An off-centre donor in a flat parabolic wire and a perpendicular magnetic field

The confinement has ω_x = 2, and B = 1 lies along z. In effective atomic units and without spin, H = ½(p + A)² + 2(x − 1)² − 1/r, with A = (0, x). Enclose E, the lowest level, in the 2D continuum.

Bounds, including intermediate ones, are rounded outwards (lower ones down, upper ones up). Gaps and percentages come from the printed numbers.

Expanded, H = H₀ − 1/r with H₀ = ½p² + 2.5x² − 4x + x p_y + 2. Its normal modes have Ω⁴ − 5Ω² = 0, or Ω = 0 and 2.236. So its spectrum starts at E₀ ≈ 1.118.

By the diamagnetic inequality, 0.47(p + A)² − 1/r ≥ −2/0.94. The rest of H is at least 0.246, so E ≥ −1.882. Giving 0.275p² to the attraction puts its level n = 1/2 at −2/0.55. Then H₀ − 0.275p² has Ω⁴ − 2.25Ω² = 0, or Ω = 0 and 1.5; and a classical minimum of −0.88, so it's at least −0.130. Together, E ≥ −3.767. From above, the trial function e^(−λr) with n, m = 1/2, 0 has ⟨H⟩ = 0.5λ² − 2λ + 2 + 1.875/λ², and λ = 2.3 gives E ≤ 0.400.

To prove E ≥ ε, show that H − ε has no negative eigenvalue. For a share t of the kinetic energy, write H − ε = [t(p² + λ²)/2 − 1/r] + W. The bracket is diagonal in the Sturmians, which are Coulomb functions with the common exponent λ and ⟨1/r⟩ = 1. Its entries are tλn − 1, with n = radial nodes + |m| + ½, so only the first few are negative. If W ≥ 0, then W ≥ WP(PWP)⁻¹PW for any projector P (Aronszajn), and with P on a few Sturmians that leaves a finite matrix. For one function φ, with w = ⟨s, Wφ⟩ on each Sturmian s, the determinant changes sign, so that one negative eigenvalue is lifted, if ⟨φ, Wφ⟩ + Σw²/(tλn − 1) < 0. Sturmians left out of a table have w = 0.

Take t = 0.32, λ = 3 and ε = −0.83. Then H₀ − 0.16p² has Ω⁴ − 3.4Ω² = 0, or Ω = 0 and 1.8439; and a classical minimum of −4/15, so it's at least 0.65528. That is at least ε + tλ²/2 = 0.61, so W ≥ 0. For the single Sturmian φ with n, m = 1/2, 0,
  Wφ = [1.02/r − 1.67 + 2.5x² − 4x + x p_y]φ.
The table has each operator's element between s and φ at λ = 1. By scaling, w is their sum with the weights −1.67/3 ≈ −0.556667, 2.5/3³ ≈ 0.0925926, −4/3² ≈ −0.444444 and 1/3 ≈ 0.333333, plus 1.02 for s = φ.
s (n, m) | overlap | x² | x | x p_y | w | tλn − 1 | w²/(tλn − 1)
1/2, 0 | 1/2 | 3/8 | 0 | 0 | 0.77639 | −0.52 | −1.1592
3/2, 0 | −1/2 | −9/8 | 0 | 0 | 0.17417 | 0.44 | 0.068944
3/2, 1 | 0 | 0 | 3√2/8 | 0 | −0.23570 | 0.44 | 0.12626
3/2, −1 | 0 | 0 | 3√2/8 | 0 | −0.23570 | 0.44 | 0.12626
5/2, 0 | 0 | 9/8 | 0 | 0 | 0.10417 | 1.4 | 0.00775
5/2, 1 | 0 | 0 | −√6/8 | 0 | 0.13608 | 1.4 | 0.013227
5/2, −1 | 0 | 0 | −√6/8 | 0 | 0.13608 | 1.4 | 0.013227
5/2, 2 | 0 | 5√6/16 | 0 | √6/8 | 0.17294 | 1.4 | 0.021363
5/2, −2 | 0 | 5√6/16 | 0 | −√6/8 | −0.031186 | 1.4 | 6.95e-4
7/2, 0 | 0 | −3/8 | 0 | 0 | −0.034722 | 2.36 | 5.11e-4
7/2, 2 | 0 | −√30/16 | 0 | 0 | −0.031697 | 2.36 | 4.26e-4
7/2, −2 | 0 | −√30/16 | 0 | 0 | −0.031697 | 2.36 | 4.26e-4
The last column and ⟨φ, Wφ⟩ = 0.77639 add up to −0.0037 < 0. That lifts the bracket's only negative entry, so E ≥ −0.83.

Now P takes all Sturmians with n ≤ N. The upper bound is Rayleigh–Ritz's in the same shells, with its own λ, and both are checked in interval arithmetic.
N | functions | λ | t | lower | upper | gap/binding | seconds, given λ
1/2 | 1 | 3 | 0.32 | −0.83 | 0.40 | 0.87 | 0.01
3/2 | 4 | 2.4 | 0.34 | −0.43 | −0.13 | 0.21 | 0.01
5/2 | 9 | 3 | 0.25 | −0.357 | −0.216 | 0.10 | 0.01
9/2 | 25 | 3 | 0.24 | −0.304 | −0.278 | 0.018 | 0.01
13/2 | 49 | 4 | 0.153 | −0.2923 | −0.2867 | 0.0040 | 0.03
19/2 | 100 | 4 | 0.15 | −0.28912 | −0.28856 | 4.0e-4 | 0.03
27/2 | 196 | 4 | 0.15 | −0.288697 | −0.2886741 | 1.6e-5 | 0.07
39/2 | 400 | 5 | 0.1 | −0.28867794 | −0.28867760 | 2.4e-7 | 0.3
With E₀ ≈ 1.118033989, the binding energy obeys 1.40671158 ≤ E₀ − E ≤ 1.40671193, and relative gaps use its lower end. The earlier lower bounds fall short of the best upper one by 113% (diamagnetic inequality), 247% (shared kinetic energy) and 38% (one-function projection). For a host like ZnSe (mass 0.16, permittivity 9) the energy unit is 53.8 meV, so this level lies about 75.7 meV below E₀ at 74.3 T.

Perturbation theory from −2 adds 79/32 at first order, and −0.2426 (|m| = 0), −1.3125 (|m| = 1) and −0.1766 (|m| = 2) at second order. Its total, −1.263, is below the best lower bound by 69% of the binding energy.

Keeping only the lowest angular momenta, at N = 27/2 and the same λ, with t searched afresh:
max abs(m) | its weight in ψ at N = 39/2 (uncertified) | lower | upper
0 | 0.7721 | −0.83 | 0.37
1 | 0.1834 | −0.40 | −0.16
2 | 0.0390 | −0.337 | −0.258
3 | 0.0049 | −0.2968 | −0.2843
4 | 4.0e-4 | −0.2958 | −0.2863

The best Ritz function's moments (uncertified), with the first trial's in brackets, are ⟨1/r⟩ ≈ 3.07 (4.60), ⟨x²⟩ ≈ 0.403 (0.142), ⟨y²⟩ ≈ 0.276 (0.142), ⟨x⟩ ≈ 0.413 (0) and ⟨L_z⟩ ≈ −0.169 (0).

Varying the offset, which leaves E₀ the same:
offset | binding at least | at most
0.1 | 2.7863 | 2.7864
0.6 | 2.2612 | 2.2613
1 | 1.4067 | 1.4068
1.3 | 0.7940 | 0.7942

The lowest level of H + gx is concave in g, and its slope is the mean ⟨x⟩. So the chords between lower bounds at ±g and E ≤ −0.28867760 enclose that mean.
g | lower at g | lower at −g | mean ≥ | ≤
1 | 0.02047802 | −0.88114620 | 0.30 | 0.60
0.1 | −0.24866962 | −0.33136481 | 0.400 | 0.427
0.01 | −0.28456034 | −0.29282231 | 0.4117 | 0.4145